The dipole polarizability of a Coulomb well with a repulsive 1/r² core, in three dimensions

One particle moves in the 3D continuum with H = −½∇² + V and V = 1/r² − 2/r. The positive function ψ = r exp(−r) solves Hψ = Eψ with E = −1/2, and so is the ground state. For W = r cos θ, bound α = 2⟨Wψ|(H − E)⁻¹|Wψ⟩/⟨ψ|ψ⟩ from both sides, using only averages in ψ. Bounds are rounded outwards. Widths are taken from the printed bounds; other table entries, intermediate steps and diagnostics use unrounded values.

As an exception, percentages come from the printed numbers.

The density ψ² has ⟨r⟩ = 5/2, ⟨r²⟩ = 15/2, ⟨r³⟩ = 105/4 and ⟨r⁴⟩ = 105. With u = rψ′/ψ, ⟨u²⟩ = 7/2, ⟨u²r⟩ = 55/4 and ⟨u²r²⟩ = 60, and by parts ⟨2urᵏ⟩ = −(k + 3)⟨rᵏ⟩. The angular factor Y = cos θ has mean square 1/3, and −r²∇²Y = 2Y.

For a trial response Fψ, the energy above E is ½⟨|∇F|²⟩, so Hylleraas's principle reads α ≥ ⟨4FW − |∇F|²⟩. With F = f(r)Y this is (1/3)⟨4fr − f′² − 2f²/r²⟩. The best multiple of r gives Kirkwood's α ≥ (1/3)×15²/3 = 25. Adding r² gives the matrix [3, 10; 10, 45] and source v = (15, 105/2), so f = 30r/7 + 3r²/14 and α ≥ (1/3)×(2115/28) = 705/28 ≈ 25.178.

From above, take any flow J that carries the induced charge, −∇·(ψ²J) = 2ψ²W. Then ⟨4FW − |∇F|²⟩ = ⟨|J|² − |J − ∇F|²⟩, so α ≤ ⟨|J|²⟩ (Thomson's principle), with no need for a gap. For J = aY r̂ + br∇Y, any a(r) fixes 2b = 2r² + ra′ + (2 + 2u)a, and α ≤ (1/3)⟨a² + 2b²⟩. A purely angular flow gives α ≤ (2/3)⟨r⁴⟩ = 70. For a = c, the bound is (1/6)[420 − 2×45c + Bc²], with B = 4×(7/2) − 6 = 8. At c = 45/8 it is α ≤ 445/16 ≈ 27.82. Two terms have B = [8, 25; 25, 195/2] and the source 3v, so a = 90/31 + 27r/31 and α ≤ 3145/124 ≈ 25.363.

With n terms on each side (powers 1, 2, 3, 4, … in f, and one lower in a):
n | ms | α ≥ | α ≤ | width/α
1 | 1 | 25.0 | 27.9 | 11%
2 | 2 | 25.17 | 25.37 | 0.79%
3 | 4 | 25.270 | 25.348 | 0.31%
4 | 4 | 25.304 | 25.343 | 0.15%
6 | 8 | 25.326 | 25.339 | 0.051%
8 | 17 | 25.3327 | 25.3379 | 0.021%
12 | 42 | 25.3360 | 25.3374 | 0.0055%

Before rounding, the width is exactly ⟨|J − ∇F|²⟩. The flow accounts for 88% of it at n = 1 and 17% at n = 2. Kirkwood's value, 25, is 1.3% too low. Read backwards with the last row, Unsöld's α ≤ 2⟨W²⟩/Δ limits the gap Δ from E to this channel's spectrum to at most 0.1974. The continuum is 1/2 above E, so the channel holds a bound state.